The head of the 1 ← 0 band of ⁸⁹Y⁸¹Br

For the ¹Σ⁺ state of ⁸⁹Y⁸¹Br, let ρ = r/(2.577 Å) > 0 be the scaled bond length and z = 1 − 1/ρ. At rotational quantum number J, in cm⁻¹,

H_J = 0.05992(−d²/dρ² + J(J + 1)/ρ²) + V, V = 285800z² − 366000z³ − 264000z⁴ + 293000z⁵ + 20000000z⁶.

The constant B = 0.05992 belongs to the reduced mass 42.362 u. V was fitted to CCSD(T)/def2-TZVPP energies from 2.34 to 2.88 Å (rms error 0.7 cm⁻¹ about its unrounded minimum) and made to keep a single well outside that range; the rounded numbers define H_J.

Its eigenvalues are E(v, J), v = 0, 1, …. The R branch has lines R(J) = E(1, J + 1) − E(0, J). Find a J at which they stop rising and turn back, and prove it. All claims are about this model, not about experiment.

Bounds, including derived ones, are rounded outwards (lower ones down, upper ones up). Widths come from the rounded bounds, not all of which are printed.

An uncertified grid solution has rotational constants B₀ = 0.0598261 and B₁ = 0.0596380. With m = J + 1 the lines are then near 260.39 + 0.1194641m − 0.0001881m², highest at J ≈ 316.6. The centrifugal term −4Dm³, with D = 0.05992²/285800 = 1.26×10⁻⁸, moves this to 283.9, and the grid's own lines peak at J = 278. A proof needs opposite signs for

R(278) − R(277) = E(1, 279) − E(1, 278) − E(0, 278) + E(0, 277),
R(279) − R(278) = E(1, 280) − E(1, 279) − E(0, 279) + E(0, 278).

Upper bounds alone decide neither. Sharp lower bounds up to v = 1 need a rough one on v = 2. Sturm's theorem gives V ≥ 227000(z + 0.0027)² − 9 on z < 1. This Kratzer potential has the exact levels 227000·1.0027²·(1 − g/n²) − 9, with g = 227000/0.05992 = 3788384.51 and n = v + ½ + √(g + (J + ½)²). Hence E(2, 277) ≥ 5105.5 (n = 1968.559705), E(2, 278) ≥ 5137.5 (n = 1968.701099), E(2, 279) ≥ 5169.7 (n = 1968.842992) and E(2, 280) ≥ 5201.9 (n = 1968.985383).

At J = 279, the 2 functions ρ^(2124.3 + k) exp(−2085ρ), k = 0, 1, have Ritz values θ = 4727.148, 4972.694, rounded up. The residuals (H − θᵢ)φᵢ of the Ritz vectors have the Gram matrix

G ≈ [10.10, −2.509; −2.509, 39.27].

The distances to 5169.7 are d = 442.6, 197.0. Lehmann's lower bounds are the eigenvalues of the matrix form of Temple's formula,

θᵢδᵢⱼ − Gᵢⱼ/√(dᵢdⱼ) ≈ [4727.125, 0.008; 0.008, 4972.494],

namely E(0, 279) ≥ 4727.124 and E(1, 279) ≥ 4972.493.

The table's first two rows take their upper bounds from ρ^2124.3 to ρ^2125.3, times exp(−2085ρ), and each later row adds one power at either end. Widths of enclosures are relative to 2B = 0.11984, the spacing of lines near the band's origin. Bounds that are not printed are kept to 7 decimals. Lehmann's times leave out optimizing the Kratzer potential and the exponents.

lower bounds | width of E(0, 279) | width of E(1, 279) | R(278) − R(277) | R(279) − R(278) | time
Kratzer | 9410% | 24800% | [−41, 42] | [−41, 42] | 200 ms
Lehmann, 2 functions | 20% | 168% | [−0.23, 0.23] | [−0.23, 0.24] | 20 ms
Lehmann, 4 functions | 0.082% | 164% | [−0.20, 0.20] | [−0.20, 0.20] | 20 ms
Lehmann, 6 functions | 0.0059% | 0.095% | [0.00003, 0.00028] | [−0.00046, −0.00021] | 30 ms
Lehmann, 8 functions | 8.3×10⁻⁵% | 0.00092% | [0.0001536, 0.0001557] | [−0.0003350, −0.0003324] | 30 ms
Lehmann, 10 functions | 8.3×10⁻⁵% | 8.3×10⁻⁵% | [0.0001546, 0.0001550] | [−0.0003339, −0.0003335] | 40 ms

Both signs are first decided with 6 functions. The last row gives

J | E(0, J) | E(1, J + 1) | R(J)
277 | [4662.6787055, 4662.6787056] | [4940.4659376, 4940.4659377] | [277.7872320, 277.7872322]
278 | [4694.8524101, 4694.8524102] | [4972.6397970, 4972.6397971] | [277.7873868, 277.7873870]
279 | [4727.1338984, 4727.1338985] | [5004.9209516, 5004.9209517] | [277.7870531, 277.7870533]

So the R branch of ⁸⁹Y⁸¹Br turns back at J = 278, about 17.4 cm⁻¹ above the band's origin. The rigid estimate 316.6 is 39 lines too late, and the corrected one, 283.9, is 6 lines too late.

Gaps and ratios use the printed bounds unless stated. Intermediate decimals and uncertified values are each rounded from full precision, but the formula for the lines and both estimates of J use the printed constants.